Lowest level of a quantum-well structure with 100 meV barriers

In this cross-section the outer rectangles reach to infinity. The inner columns are 3, 8 and 3 nm wide, and the inner rows, from the top, 8 and 8 nm high.

  1    2    3    4    5
  6    7   [8]  [9]  10
 11  [12] [13] [14]  15
 16   17   18  [19]  20

Brackets mark the well material, with V = 0 and effective mass m = 0.06. Elsewhere V = 100 meV and m = 0.067. Bound the lowest level E of −∇·c∇ + V in the plane, where c = (38.1/m) meV·nm², and its binding energy below the continuum of the quantum wells. Then bound the probabilities of some well-occupied rectangles.

Bounds, including those on the binding energy and probabilities, are rounded outwards (lower ones down, upper ones up). Gaps, binding energies and the probabilities' ranges come from the printed bounds.

In meV and nm, c = 635.0 in the well and 568.7 outside. Motion along any one column or row costs at least that line's one-dimensional lowest level ε.

line | well widths | ε ≥
column 1, 6, 11, 16 | no well | 100
column 2, 7, 12, 17 | 8 nm | 33.8
column 3, 8, 13, 18 | 16 nm | 13.6
column 4, 9, 14, 19 | unbounded | 0
column 5, 10, 15, 20 | no well | 100
row 1, 2, 3, 4, 5 | no well | 100
row 6, 7, 8, 9, 10 | 11 nm | 23
row 11, 12, 13, 14, 15 | 14 nm | 16.5
row 16, 17, 18, 19, 20 | 3 nm | 73.9

The outermost lines put the continuum's edge between 73.9406 and 73.9407. With ε as the potential along the other axis, and the smaller c throughout, the adiabatic bound is E ≥ 28.6 by columns and 30.8 by rows. Hard walls around an 11×16 nm rectangle give E ≤ 635.0×377π²/30976 ≤ 76.3, too high to show binding.

Hersch's method gives each shared border its own number p, and adds p∫ψ² over that border to the energy on one side and −p∫ψ² on the other, which changes nothing in total. Each rectangle then separates into intervals with these Robin coefficients at their ends (c∂ψ/∂n + pψ = 0), and E is at least the lowest rectangle's level. The table gives each interval's two coefficients and its ground state, with rounded constants and coordinates measured within the rectangle, and adds up the exact levels, each rounded down.

rectangle | x ends: ground state | y ends: ground state | level ≥
1 | (open, −156.4): exp(0.275x) | (−117.5, open): exp(−0.207y) | 100 − 43.1 − 24.3 = 32.6
2 | (156.4, −140.2): sinh(0.238x + 1.3) | (−141.1, open): exp(−0.248y) | 100 − 32.3 − 35.1 = 32.6
3 | (140.2, 49.7): cos(0.176x − 0.95) | (−219.8, open): exp(−0.387y) | 100 + 17.6 − 85.0 = 32.6
4 | (−49.7, 131.3): cos(0.155x + 0.51) | (−214.7, open): exp(−0.378y) | 100 + 13.7 − 81.1 = 32.6
5 | (−131.3, open): exp(−0.231x) | (−145.1, open): exp(−0.255y) | 100 − 30.4 − 37.1 = 32.5
6 | (open, −183.1): exp(0.322x) | (−74.3, 117.5): sinh(0.121(8−y) + 0.67) | 100 − 59.0 − 8.4 = 32.6
7 | (183.1, −182.1): sinh(0.320x + 2.9) | (−78.5, 141.1): sinh(0.127(8−y) + 0.56) | 100 − 58.3 − 9.2 = 32.5
8 | (182.1, 68.5): sin(0.189x + 0.58) | (−17.4, 219.8): sin(0.126(8−y) + 0.35) | 22.5 + 10.0 = 32.5
9 | (−68.5, 209.1): sin(0.177(3−x) + 0.49) | (−3.2, 214.7): sin(0.142(8−y) + 0.40) | 19.8 + 12.8 = 32.6
10 | (−209.1, open): exp(−0.368x) | (−4.7, 145.1): sin(0.130(8−y) + 0.47) | 100 − 76.9 + 9.5 = 32.6
11 | (open, −223.4): exp(0.393x) | (139.5, 74.3): cos(0.190y − 0.91) | 100 − 87.8 + 20.4 = 32.6
12 | (223.4, −95.7): sin(0.108x + 0.30) | (216.7, 78.5): sin(0.200y + 0.53) | 7.3 + 25.2 = 32.5
13 | (95.7, 63.4): cos(0.162x − 0.75) | (195.4, 17.4): sin(0.158y + 0.48) | 16.7 + 15.9 = 32.6
14 | (−63.4, 207.4): sin(0.187(3−x) + 0.52) | (124.4, 3.2): sin(0.129y + 0.58) | 22.1 + 10.5 = 32.6
15 | (−207.4, open): exp(−0.365x) | (86.9, 4.7): cos(0.121y − 0.90) | 100 − 75.7 + 8.3 = 32.6
16 | (open, −137.2): exp(0.241x) | (open, −139.5): exp(0.245y) | 100 − 33.2 − 34.3 = 32.5
17 | (137.2, −48.8): cos(0.164x − 0.97) | (open, −216.7): exp(0.381y) | 100 + 15.2 − 82.6 = 32.6
18 | (48.8, −29.7): sinh(0.0161x + 0.19) | (open, −195.4): exp(0.344y) | 100 − 0.2 − 67.2 = 32.6
19 | (29.7, 175.3): cos(0.300x − 0.15) | (open, −124.4): exp(0.196y) | 57.0 − 24.4 = 32.6
20 | (−175.3, open): exp(−0.308x) | (open, −86.9): exp(0.153y) | 100 − 54.1 − 13.3 = 32.6

Hence E ≥ 32.5, set by rectangles 5, 7, 8, 12 and 16. Subdividing tightens this. Each row below uses the optimal p on its grid for the lower bound, and Rayleigh–Ritz with piecewise biquadratic functions for the upper one. Those end in exponential tails.

parts per inner side | per open side | numbers p | lower | upper | gap/binding | time
1 | 1 | 31 | 32.66 | 33.13 | 1.1% | 5 ms
2 | 2 | 142 | 32.78 | 32.91 | 0.32% | 10 ms
4 | 4 | 604 | 32.838 | 32.864 | 0.063% | 40 ms
8 | 8 | 2488 | 32.8534 | 32.8599 | 0.016% | 0.1 s
16 | 17 | 10676 | 32.8576 | 32.8593 | 0.0041% | 1.2 s

It binds by 41.0813 to 41.0831 meV (the table divides by the first), where the adiabatic bound allows 43.2 and the certificate 41.5.

Add a potential ±v where the ground state has probability P. As a trial state it gives E(±v) ≤ E ± vP, so with E ≤ 32.8593, Hersch's lower bounds on E(+v) and E(−v) confine P.

place | v | E(+v) ≥ | E(−v) ≥ | proved range of P | best trial state
13 | 1 | 33.2345 | 32.4671 | 37.5% to 39.3% | 38.4%
8 | 1 | 33.1498 | 32.5514 | 29.0% to 30.8% | 29.9%
14 | 2 | 33.0153 | 32.6875 | 7.8% to 8.6% | 8.2%
9 | 2 | 32.9887 | 32.7145 | 6.4% to 7.3% | 6.9%
the barrier | 2 | 33.0669 | 32.6352 | 10.3% to 11.3% | 10.8%